From DQG towards DQG+T1+T2, one inequality at a time: thionyl fluoride (SOF₂) with S–F1 at 3.2 Å, (4e, 4o)

The model geometry is Cs, with these bond lengths in Å: each S–F 1.62; S–O 1.44. Angles: F1–S–F2 93°, F1–S–O 107°. From there S–F1 is set to 3.2 Å, the pieces moving rigidly. H is the Coulomb Hamiltonian of 4 electrons in the 4 natural orbitals of a singlet CASSCF/cc-pVDZ solution, with 19 inner orbitals kept full. This finite model is defined by its integrals in double precision, and its lower bounds say nothing about the continuum.

Orbitals (main atomic weights):
1: σ(S–F2); F2 2p 71%, S 3p 20%
2: σ(S–F1); F1 2p 53%, S 3p 25%
3: σ*(S–F1); F1 2p 47%, S 3p 30%
4: σ*(S–F2); S 3p 47%, F2 2p 19%, non-valence 18%

The determinant Φ with occupations |2200⟩ lies at −670.9074 hartree. E is H's lowest singlet eigenvalue, in millihartree (mEh) from there, and −E will be called the correlation energy. Starting from the DQG lower bound, how much does each short violated inequality of type T1 or T2 buy?

Energy bounds are rounded outwards (lower ones down, upper ones up). The gaps and percentages that follow come from the printed numbers, and are rounded up where marked ≤.

⟨H⟩ is linear in the one- and two-electron density matrices (the moments), so its minimum under conditions that every state obeys is a lower bound, here certified in interval arithmetic. The minimizing moments are called the optimum. With annihilators a, occupations n = a†a and their total N, ⟨B†B⟩ ≥ 0 for any linear combination B of monomials aa (D), a†a† (Q) or a†a (G). For aaa (T1) or a†aa (T2), the three-electron terms cancel in ⟨B†B + BB†⟩ ≥ 0. The moments are spin-invariant, and obey the sum rules ⟨X(N − 4)⟩ = ⟨XS_z⟩ = 0 for X = 1 or a†a.

Full CI (20 singlet functions) gives a state Ψ with the leading weights |2200⟩ 0.583, |2020⟩ 0.403, |0202⟩ 0.0080, |0022⟩ 0.0055 and occupations 1.973, 1.183, 0.817, 0.027. With such a weight, Φ may lie well above the Hartree–Fock determinant, which would make relative gaps look smaller. Ψ proves E ≤ −245.9978 and is numerically exact, so a lower bound's gap to that is its own slack. DQG gives E ≥ −246.202, a gap of 0.083% of the correlation energy, and DQG+T1+T2 gives E ≥ −245.9980 (≤ 0.000082%, in 0.07 s). Each step below finds a few monomials that expose a violation in the last optimum, imposes the condition on all their combinations (a small block of its matrix), and minimizes again. Progress is given as a share of the way from DQG to DQG+T1+T2. Moments are uncertified, and those of the DQG optimum include the occupations 1.973, 1.184, 0.816, 0.027.

Step 1. The optimum violates T2 on orbitals 1 [σ(S–F2)], 2 [σ(S–F1)] and 3 [σ*(S–F1)]. Take B₁ = a†₃↓a₂↓a₂↑, B₂ = n₁↑a₃↑ and B₃ = n₃↓a₃↑, with {B₁†, B₂} = 0 (braces are anticommutators).
rounded mean of | Ψ | DQG
{B₁†, B₁} = n₂↑n₂↓(1−n₃↓) + (1−n₂↑)(1−n₂↓)n₃↓ = n₃↓ + n₂↑n₂↓ − n₂↑n₃↓ − n₂↓n₃↓ | 0.9999 | 0.9999
{B₂†, B₂} = n₁↑n₃↑ + n₁↑(1−n₃↑) | 0.9865 | 0.9863
{B₃†, B₃} = n₃↑n₃↓ + (1−n₃↑)n₃↓ | 0.4087 | 0.4080
{B₁†, B₃} = a†₂↑a†₂↓a₃↓a†₃↓a₃↓a₃↑ = a†₂↑a†₂↓a₃↓a₃↑ | −0.4915 | −0.4914
{B₂†, B₃} = n₁↑n₃↑n₃↓ + n₁↑(1−n₃↑)n₃↓ = n₁↑n₃↓ | 0.4032 | 0.4074
For B = 5B₁ − 4B₂ + 10B₃, the last column gives ⟨B†B + BB†⟩ = 25×0.9999 + 16×0.9863 + 100×0.4080 − 100×0.4914 − 80×0.4074 = −0.1537, against 0.2455 in Ψ. Then E ≥ −246.183, up by 0.019, and 9.3% of the way.

Step 2. The optimum violates T1 on orbitals 2 [σ(S–F1)], 3 [σ*(S–F1)] and 4 [σ*(S–F2)]. Take B₁ = a₄↑a₃↓a₃↑, B₂ = a₄↑a₂↓a₂↑ and B₃ = a₄↑a₃↓a₂↑.
rounded mean of | Ψ | after step 1
{B₁†, B₁} = n₃↑n₃↓n₄↑ + (1−n₃↑)(1−n₃↓)(1−n₄↑) = 1 − n₃↑ − n₃↓ − n₄↑ + n₃↑n₃↓ + n₃↑n₄↑ + n₃↓n₄↑ | 0.58867 | 0.58367
{B₂†, B₂} = n₂↑n₂↓n₄↑ + (1−n₂↑)(1−n₂↓)(1−n₄↑) | 0.41118 | 0.41627
{B₃†, B₃} = n₂↑n₃↓n₄↑ + (1−n₂↑)(1−n₃↓)(1−n₄↑) | 0.00005 | 0.00003
{B₁†, B₂} = [n₄↑ + (1−n₄↑)]a†₃↑a†₃↓a₂↓a₂↑ = a†₃↑a†₃↓a₂↓a₂↑ | −0.49152 | −0.49136
{B₁†, B₃} = [n₃↓n₄↑ − (1−n₃↓)(1−n₄↑)]a†₃↑a₂↑ = −(1 − n₃↓ − n₄↑)a†₃↑a₂↑ | −0.00004 | 0.00001
{B₂†, B₃} = [n₂↑n₄↑ − (1−n₂↑)(1−n₄↑)]a†₂↓a₃↓ = −(1 − n₂↑ − n₄↑)a†₂↓a₃↓ | 0.00003 | −0.00117
For B = 4B₁ + 5B₂ + 13B₃, the last column gives ⟨B†B + BB†⟩ = 16×0.58367 + 25×0.41627 + 169×0.00003 − 40×0.49136 + 104×0.00001 − 130×0.00117 = −0.05492, against 0.04561 in Ψ. Then E ≥ −246.149, up by 0.034, and 26% of the way.

Step 3. The optimum violates T2 on orbitals 2 [σ(S–F1)], 3 [σ*(S–F1)] and 4 [σ*(S–F2)]. Take B₁ = a†₂↓a₃↓a₃↑, B₂ = n₂↓a₂↑, B₃ = n₃↑a₂↑ and B₄ = n₄↑a₂↑, with {B₁†, B₄} = 0.
rounded mean of | Ψ | after step 2
{B₁†, B₁} = (1−n₂↓)n₃↑n₃↓ + n₂↓(1−n₃↑)(1−n₃↓) = n₂↓ − n₂↓n₃↑ − n₂↓n₃↓ + n₃↑n₃↓ | 0.99985 | 0.99995
{B₂†, B₂} = n₂↑n₂↓ + (1−n₂↑)n₂↓ | 0.59126 | 0.59210
{B₃†, B₃} = n₂↑n₃↑ + (1−n₂↑)n₃↑ | 0.40874 | 0.40790
{B₄†, B₄} = n₂↑n₄↑ + (1−n₂↑)n₄↑ | 0.01352 | 0.01362
{B₁†, B₂} = a†₃↑a†₃↓a₂↓a†₂↓a₂↓a₂↑ = a†₃↑a†₃↓a₂↓a₂↑ | −0.49152 | −0.49142
{B₁†, B₃} = a†₃↑a₃↑a₂↑a†₃↑a†₃↓a₂↓ = −a†₃↑a†₃↓a₂↓a₂↑ | 0.49152 | 0.49142
{B₂†, B₃} = n₂↑n₂↓n₃↑ + (1−n₂↑)n₂↓n₃↑ = n₂↓n₃↑ | 0.00003 | 0.00001
{B₂†, B₄} = n₂↑n₂↓n₄↑ + (1−n₂↑)n₂↓n₄↑ = n₂↓n₄↑ | 0.00803 | 0.01085
{B₃†, B₄} = n₂↑n₃↑n₄↑ + (1−n₂↑)n₃↑n₄↑ = n₃↑n₄↑ | 0.00547 | 0.00276
For B = 5B₁ + 4B₂ − 6B₃ − 2B₄, the last column gives ⟨B†B + BB†⟩ = 25×0.99995 + 16×0.59210 + 36×0.40790 + 4×0.01362 − 40×0.49142 − 60×0.49142 − 48×0.00001 − 16×0.01085 + 24×0.00276 = −0.03861, against 0.07449 in Ψ. Then E ≥ −246.120, up by 0.029, and 40% of the way.

Step 4. The optimum violates T1 on orbitals 1 [σ(S–F2)], 2 [σ(S–F1)], 3 [σ*(S–F1)] and 4 [σ*(S–F2)]. Take B₁ = a₃↑a₁↓a₁↑ and B₂ = a₄↑a₂↓a₁↑.
rounded mean of | Ψ | after step 3
{B₁†, B₁} = n₁↑n₁↓n₃↑ + (1−n₁↑)(1−n₁↓)(1−n₃↑) = 1 − n₁↑ − n₁↓ − n₃↑ + n₁↑n₁↓ + n₁↑n₃↑ + n₁↓n₃↑ | 0.41118 | 0.41134
{B₂†, B₂} = n₁↑n₂↓n₄↑ + (1−n₁↑)(1−n₂↓)(1−n₄↑) | 0.00009 | 0.00000
{B₁†, B₂} = [n₁↑ + (1−n₁↑)]a†₁↓a†₃↑a₄↑a₂↓ = a†₁↓a†₃↑a₄↑a₂↓ | −0.00486 | −0.00831
In the last column B₂ has a mean square of about zero, which by Cauchy–Schwarz leaves no room for such a cross term. For B = B₁ + 31B₂, ⟨B†B + BB†⟩ = 0.41134 + 961×0.00000 − 62×0.00831 = −0.10388, against 0.19635 in Ψ. Then E ≥ −246.086, up by 0.034, and 57% of the way.

Step 5. The optimum violates T1 on orbitals 1 [σ(S–F2)], 2 [σ(S–F1)], 3 [σ*(S–F1)] and 4 [σ*(S–F2)]. Take B₁ = a₄↑a₂↑a₁↓ and B₂ = a₄↑a₃↑a₁↓.
rounded mean of | Ψ | after step 4
{B₁†, B₁} = n₁↓n₂↑n₄↑ + (1−n₁↓)(1−n₂↑)(1−n₄↑) = 1 − n₁↓ − n₂↑ − n₄↑ + n₁↓n₂↑ + n₁↓n₄↑ + n₂↑n₄↑ | 0.00005 | 0.00005
{B₂†, B₂} = n₁↓n₃↑n₄↑ + (1−n₁↓)(1−n₃↑)(1−n₄↑) | 0.00001 | −0.00002
{B₁†, B₂} = [n₁↓n₄↑ − (1−n₁↓)(1−n₄↑)]a†₂↑a₃↑ = −(1 − n₁↓ − n₄↑)a†₂↑a₃↑ | 0.00000 | 0.00016
The last column's −0.00002 for B₂ is already impossible, and the cross term makes it worse. For B = B₁ − B₂, ⟨B†B + BB†⟩ = 0.00005 − 0.00002 − 2×0.00016 = −0.00029, against 0.00006 in Ψ. Then E ≥ −246.080, up by 0.006, and 60% of the way.

Step 6. The optimum violates T1 on orbitals 1 [σ(S–F2)], 2 [σ(S–F1)], 3 [σ*(S–F1)] and 4 [σ*(S–F2)]. Take B₁ = a₄↓a₄↑a₂↑ and B₂ = a₄↑a₃↓a₁↑.
rounded mean of | Ψ | after step 5
{B₁†, B₁} = n₂↑n₄↑n₄↓ + (1−n₂↑)(1−n₄↑)(1−n₄↓) = 1 − n₂↑ − n₄↑ − n₄↓ + n₂↑n₄↑ + n₂↑n₄↓ + n₄↑n₄↓ | 0.41118 | 0.41234
{B₂†, B₂} = n₁↑n₃↓n₄↑ + (1−n₁↑)(1−n₃↓)(1−n₄↑) | 0.00009 | 0.00006
{B₁†, B₂} = −[n₄↑ + (1−n₄↑)]a†₂↑a†₄↓a₃↓a₁↑ = −a†₂↑a†₄↓a₃↓a₁↑ | 0.00486 | 0.00741
In the last column the cross term's size exceeds the Cauchy–Schwarz limit √(0.41234×0.00006) = 0.00497. For B = B₁ − 38B₂, ⟨B†B + BB†⟩ = 0.41234 + 1444×0.00006 − 76×0.00741 = −0.06418, against 0.17178 in Ψ. Then E ≥ −246.070, up by 0.010, and 65% of the way.

Step 7. The optimum violates T2 on orbitals 1 [σ(S–F2)], 2 [σ(S–F1)] and 3 [σ*(S–F1)]. Take B₁ = a†₁↓a₃↓a₁↑ and B₂ = a†₁↓a₃↓a₂↑.
rounded mean of | Ψ | after step 6
{B₁†, B₁} = n₁↑(1−n₁↓)n₃↓ + (1−n₁↑)n₁↓(1−n₃↓) = n₁↓ − n₁↑n₁↓ + n₁↑n₃↓ − n₁↓n₃↓ | 0.00010 | 0.00012
{B₂†, B₂} = (1−n₁↓)n₂↑n₃↓ + n₁↓(1−n₂↑)(1−n₃↓) | 0.00001 | 0.00000
{B₁†, B₂} = [(1−n₁↓)n₃↓ − n₁↓(1−n₃↓)]a†₁↑a₂↑ = −(n₁↓ − n₃↓)a†₁↑a₂↑ | 0.00001 | 0.00013
In the last column B₂ has a mean square of about zero, which by Cauchy–Schwarz leaves no room for such a cross term. For B = B₁ − B₂, ⟨B†B + BB†⟩ = 0.00012 + 0.00000 − 2×0.00013 = −0.00014, against 0.00009 in Ψ. Then E ≥ −246.069, up by 0.001, and 65% of the way.

Step 8. The optimum violates T1 on orbitals 1 [σ(S–F2)], 2 [σ(S–F1)], 3 [σ*(S–F1)] and 4 [σ*(S–F2)]. Take B₁ = a₃↑a₁↓a₁↑, B₂ = a₄↑a₂↓a₁↑ and B₃ = a₃↑a₂↓a₂↑.
rounded mean of | Ψ | after step 7
{B₁†, B₁} = n₁↑n₁↓n₃↑ + (1−n₁↑)(1−n₁↓)(1−n₃↑) = 1 − n₁↑ − n₁↓ − n₃↑ + n₁↑n₁↓ + n₁↑n₃↑ + n₁↓n₃↑ | 0.41118 | 0.41215
{B₂†, B₂} = n₁↑n₂↓n₄↑ + (1−n₁↑)(1−n₂↓)(1−n₄↑) | 0.00009 | 0.00012
{B₃†, B₃} = n₂↑n₂↓n₃↑ + (1−n₂↑)(1−n₂↓)(1−n₃↑) | 0.00000 | 0.00000
{B₁†, B₂} = [n₁↑ + (1−n₁↑)]a†₁↓a†₃↑a₄↑a₂↓ = a†₁↓a†₃↑a₄↑a₂↓ | −0.00486 | −0.00707
{B₁†, B₃} = [n₃↑ + (1−n₃↑)]a†₁↑a†₁↓a₂↓a₂↑ = a†₁↑a†₁↓a₂↓a₂↑ | 0.00019 | 0.00318
{B₂†, B₃} = [n₂↓ + (1−n₂↓)]a†₁↑a†₄↑a₃↑a₂↑ = a†₁↑a†₄↑a₃↑a₂↑ | 0.00000 | 0.00006
For B = B₁ + 24B₂ − 27B₃, the last column gives ⟨B†B + BB†⟩ = 0.41215 + 576×0.00012 + 729×0.00000 − 48×0.00707 − 54×0.00318 − 1296×0.00006 = −0.10757, against 0.21948 in Ψ. Then E ≥ −246.066, up by 0.003, and 67% of the way.

Some later steps, taken in the same way:
step | type | the block's lowest eigenvalue | E ≥ | of the way | gap over −E
10 | T1 | −0.000097 | −246.063 | 68% | 0.027%
15 | T1 | −0.000048 | −246.034 | 82% | 0.015%
20 | T1 | −0.000025 | −246.026 | 86% | 0.011%
30 | T1 | −0.000017 | −246.015 | 92% | 0.0070%
40 | T1 | −0.000005 | −246.012 | 93% | 0.0058%

At step 10, withdrawing the block of step 1, 2, 3, 4, 5, 6, 7 or 8 would cost under 0.001, 0.032, 0.028, under 0.001, 0.003, under 0.001, 0.001 or 0.006 mEh. After step 40, the whole matrices still have an eigenvalue of −0.00004 in T1 and −0.00013 in T2.